Testing the largest local energy for a quadratic-plus-quartic potential in four dimensions

(a) A particle in four dimensions has H = −∇² + V with V = 4r⁴ − r²/4 (ħ²/2m = 1). E₀ is its lowest energy with angular momentum ℓ = 1. Writing ψ = rYf(r), with Y a spherical harmonic, makes f a radial function in 6 dimensions, with ∇²f = f″ + 5f′/r and weight r⁵. Let φ > 0 stand for f and have −φ′/φ = W, where W = −2r² − r/2. Prove or refute the claim E₀ ≤ sup Hφ/φ.
(b) As in (a), with V = 4r⁴ − 9r² and W = −2r² − r.

Bounds are rounded outwards (lower ones down, upper ones up). Gaps and percentages come from the rounded numbers as printed.

(a) The local energy is U = Hφ/φ = V + div W − W², where div W = W′ + 5W/r. Here
  div W = −14r − 3 and W² = 4r⁴ + 2r³ + r²/4
  U = −2r³ − r²/2 − 14r − 3
  −3 − U = 2r³ + r²/2 + 14r ≥ 0
so sup U ≤ −3. That would bound E₀ if φ were a trial state, but it is not normalizable.

The other half of Barta's inequality, E₀ ≥ inf U, holds for any other W too, and needs no decay. With W = ar, U = 4r⁴ − (a² + 1/4)r² + 6a, and inf U is largest near a = 2.86. For W = 3r,
  div W = 18 and W² = 9r²
  U = 4r⁴ − 37r²/4 + 18
  U − 101/8 = 4r⁴ − 37r²/4 + 43/8 = 4(r² − 37/32)² + 7/256 ≥ 0
so E₀ ≥ 101/8 > 12.62. That exceeds −3, so the claim is false.

Upper bound. The state f = e^(−ar²/2) has ⟨rⁿ⁺²⟩/⟨rⁿ⟩ = (n + 6)/(2a), and kinetic energy 3a. So ⟨H⟩ = 3a + 48/a² − 3/(4a), which has a minimum near a = 3.15, and a = 3 gives E₀ ≤ 9 + 16/3 − 1/4 = 169/12 < 14.09.

So 12.62 ≤ E₀ ≤ 14.09, a gap of 11% of the height above the bottom of the well (13.9). Numerically (uncertified) E₀ ≈ 13.931. On the same scale the lower bound misses it by 9.4%, and the upper by 1.1%.

(b) Here
  div W = −14r − 6 and W² = 4r⁴ + 4r³ + r²
  U = −4r³ − 10r² − 14r − 6
  −6 − U = 4r³ + 10r² + 14r ≥ 0
so sup U ≤ −6. That would bound E₀ if φ were a trial state, but it is not normalizable.

With W = ar, U = 4r⁴ − (a² + 9)r² + 6a, and inf U is largest near a = 1.90. For W = 2r,
  div W = 12 and W² = 4r²
  U = 4r⁴ − 13r² + 12
  U − 7/5 = 4r⁴ − 13r² + 53/5 = 4(r² − 13/8)² + 3/80 ≥ 0
so E₀ ≥ 7/5 = 1.4. That exceeds −6, so the claim is false.

Upper bound. Take f = χ = r e^(−3r²/2), so that f′/χ = 1/r − 3r. Averaging over the normalized χ², ⟨rⁿ⁺²⟩/⟨rⁿ⟩ = (n + 8)/6, so ⟨1/r²⟩ = 1, ⟨r²⟩ = 4/3 and ⟨r⁴⟩ = 20/9. Then
  kinetic = ⟨9r² − 6 + 1/r²⟩ = 12 − 6 + 1 = 7
  potential = ⟨4r⁴ − 9r²⟩ = 80/9 − 12 = −28/9
and E₀ ≤ 7 − 28/9 = 35/9 < 3.89.

So 1.40 ≤ E₀ ≤ 3.89, a gap of 28% of the height above the bottom of the well (8.80). Numerically (uncertified) E₀ ≈ 3.735. On the same scale the lower bound misses it by 27%, and the upper by 1.8%.